Ground-state bootstrap of an anharmonic well in a magnetic field

A spinless particle of unit mass and charge moves in ℝ³, with ħ = 1, in a uniform field B = 2 along z. H = ½(p − A)² + V, with A = ½B(−y, x, 0) and
  V = −0.5(x² + y² + z²) + 0.1(x² + y² + z²)² + 0.5(x²y² + x²z² + y²z²).
Bound the ground energy E₀ on both sides.

Bounds, including those on V and trial energies, are rounded outwards (lower ones down, upper ones up). Widths, growth factors and percentages come from the printed numbers, and keep two significant digits.

Expanded,
  H = 0.5p_x² + 0.5p_y² + 0.5p_z² − xp_y + yp_x + 0.1x⁴ + 0.7x²y² + 0.7x²z² + 0.1y⁴ + 0.7y²z² + 0.1z⁴ − 0.5z².
Means are averaged over the symmetries z → −z; (x, y) → (−x, −y); y → −y with complex conjugation; (x, y) → (y, −x). The equations of motion are
  i[H, x] = p_x + y
  i[H, y] = p_y − x
  i[H, z] = p_z
  i[H, p_x] = p_y − 0.4x³ − 1.4xy² − 1.4xz²
  i[H, p_y] = −p_x − 1.4x²y − 0.4y³ − 1.4yz²
  i[H, p_z] = −1.4x²z − 1.4y²z − 0.4z³ + z
and stationarity gives
  O = xp_x: ⟨p_x²⟩ + ⟨xp_y⟩ + ⟨yp_x⟩ − 0.4⟨x⁴⟩ − 1.4⟨x²y²⟩ − 1.4⟨x²z²⟩ = 0
  O = yp_y: ⟨p_y²⟩ − ⟨xp_y⟩ − ⟨yp_x⟩ − 1.4⟨x²y²⟩ − 0.4⟨y⁴⟩ − 1.4⟨y²z²⟩ = 0
  O = zp_z: ⟨p_z²⟩ − 1.4⟨x²z²⟩ − 1.4⟨y²z²⟩ − 0.4⟨z⁴⟩ + ⟨z²⟩ = 0
No operator lowers the ground energy, so ⟨O†[H, O]⟩ ≥ 0:
  O = x − iy: −⟨xp_y⟩ + ⟨yp_x⟩ + ⟨x²⟩ + ⟨y²⟩ + 1 ≥ 0
  O = p_x + ip_y: −⟨p_x²⟩ − ⟨p_y²⟩ + 0.4⟨x³p_y⟩ − 1.4⟨x²yp_x⟩ + 1.4⟨xy²p_y⟩ + 1.4⟨xz²p_y⟩ − 0.4⟨y³p_x⟩ − 1.4⟨yz²p_x⟩ + 1.3⟨x²⟩ + 1.3⟨y²⟩ + 1.4⟨z²⟩ ≥ 0
  O = p_x − ip_y: ⟨p_x²⟩ + ⟨p_y²⟩ − 0.4⟨x³p_y⟩ + 1.4⟨x²yp_x⟩ − 1.4⟨xy²p_y⟩ − 1.4⟨xz²p_y⟩ + 0.4⟨y³p_x⟩ + 1.4⟨yz²p_x⟩ + 1.3⟨x²⟩ + 1.3⟨y²⟩ + 1.4⟨z²⟩ ≥ 0
  O = p_x − ix: −⟨p_x²⟩ + ⟨xp_y⟩ − ⟨yp_x⟩ − 0.4⟨x⁴⟩ − 1.4⟨x²y²⟩ − 1.4⟨x²z²⟩ + 0.6⟨x²⟩ + 0.7⟨y²⟩ + 0.7⟨z²⟩ + 0.5 ≥ 0
  O = p_z − iz: −⟨p_z²⟩ − 1.4⟨x²z²⟩ − 1.4⟨y²z²⟩ − 0.4⟨z⁴⟩ + 0.7⟨x²⟩ + 0.7⟨y²⟩ + 1.6⟨z²⟩ ≥ 0
Products of x and p are Weyl-ordered.

The lowest Landau level and V ≥ −0.626, which a sum of squares proves, give E₀ ≥ 0.374. With mixed moments, H equals 0.4 + 0.5038x²y² + 0.503x²z² + 0.503y²z² + Σ v†Gv, where the positive pivots of G's Gaussian elimination show that it is a sum of squares:
  v = (z², y², x², 1), G = [0.1, 0.0985, 0.0985, −0.27255; 0.0985, 0.1, 0.0981, −0.271; 0.0985, 0.0981, 0.1, −0.271; −0.27255, −0.271, −0.271, 0.783], pivots ≈ 0.10, 0.0030, 0.0026, 0.037
    v†Gv = 0.1x⁴ + 0.1962x²y² + 0.197x²z² + 0.1y⁴ + 0.197y²z² + 0.1z⁴ − 0.542x² − 0.542y² − 0.5451z² + 0.783
  v = (p_y, ip_x, iy, x), G = [0.5, −0.48, −0.518, −0.5; −0.48, 0.5, 0.5, 0.518; −0.518, 0.5, 0.542, 0.52; −0.5, 0.518, 0.52, 0.542], pivots ≈ 0.50, 0.039, 0.0052, 0.0051
    v†Gv = 0.5p_x² + 0.5p_y² − xp_y + yp_x + 0.542x² + 0.542y² − 1.036
  v = (ip_z, z), G = [0.5, 0.147; 0.147, 0.0451], pivots ≈ 0.50, 0.0019
    v†Gv = 0.5p_z² + 0.0451z² − 0.147
So E₀ ≥ 0.4.

By themselves, squares O†O with O above weight 2 add nothing, since their leading terms can't cancel. They count in the rows that impose both ⟨O†O⟩ ≥ 0 and ⟨O†[H, O]⟩ ≥ 0. The weights are 1 for x, y and z and 2 for each momentum. The table has the least and greatest ⟨H⟩ that the constraints allow, for all O up to a weight, from exactly checked semidefinite duals. The width between them is relative to E₀ − min V ≈ 1.76.

constraints | free moments | lower | upper | width | seconds
squares only | 9 | 0.45 | none | — | 0.03
both, weight 2 | 9 | 0.45 | 1.65 | 0.68 | 0.07
both, weight 3 | 22 | 1.123 | 1.32 | 0.11 | 0.2
both, weight 4 | 44 | 1.13609 | 1.1433 | 0.0041 | 0.7
both, weight 5 | 83 | 1.1363583 | 1.136431 | 4.1×10⁻⁵ | 4
both, weight 6 | 142 | 1.13636405 | 1.13636470 | 3.7×10⁻⁷ | 50

A trial state with 24 oscillator states a mode gives E₀ ≤ 1.13636415. With constraints left out at weight 4, each bound's distance from the opposite end of the best interval, [1.13636405, 1.13636415], grows by the factor in brackets:

restriction | lower | upper
momenta appear in no product | 1.078 (×210) | 1.62 (×70)
no product of two momenta | 1.1343 (×7.5) | 1.152 (×2.3)
no O above weight 2 mixes variables | 0.72 (×1500) | 1.60 (×67)
⟨O†[H, O]⟩ ≥ 0 only to weight 3, stationarity kept | 1.123 (×49) | 1.32 (×26)
⟨O†O⟩ only to weight 3 | 1.1277 (×32) | 1.25 (×16)

With ⟨H⟩ at most the trial state's energy, the constraints bound other means, beside uncertified values.

mean of | certified at weight 4 | an optimum with squares only
L = xp_y − yp_x | [0.0092, 0.0130] | 0 within 10⁻⁴
x² + y² | [0.7840, 0.7882] | 0.96
(x² + y²)² | [1.201, 1.216] | 2.60

The trial states (x + iy)ᵐ exp(−(x² + y²)/4v − z²/2) have energies
  m = 0: 0.25/v + 0.075 + 0.7v + 1.3v² ≤ 1.187 at v = 0.38
  m = 1: 0.5/v − 0.925 + 1.4v + 3.9v² ≤ 1.472 at v = 0.35
At B = 0, weight 4 and a trial state put the ground energy in [0.67992, 0.68032], so the diamagnetic shift is in [0.456044, 0.456445]. Keeping the zero-field state adds B²⟨x² + y²⟩/8 ≈ 0.5538, which is 21% above the shift's upper bound. In other fields, at weight 4:

B | E₀ | ⟨xp_y − yp_x⟩
1 | [0.8095, 0.8173] | [0.004, 0.019]
3 | [1.5573, 1.5634] | [0.008, 0.043]
4 | [2.0159, 2.0217] | [0.007, 0.054]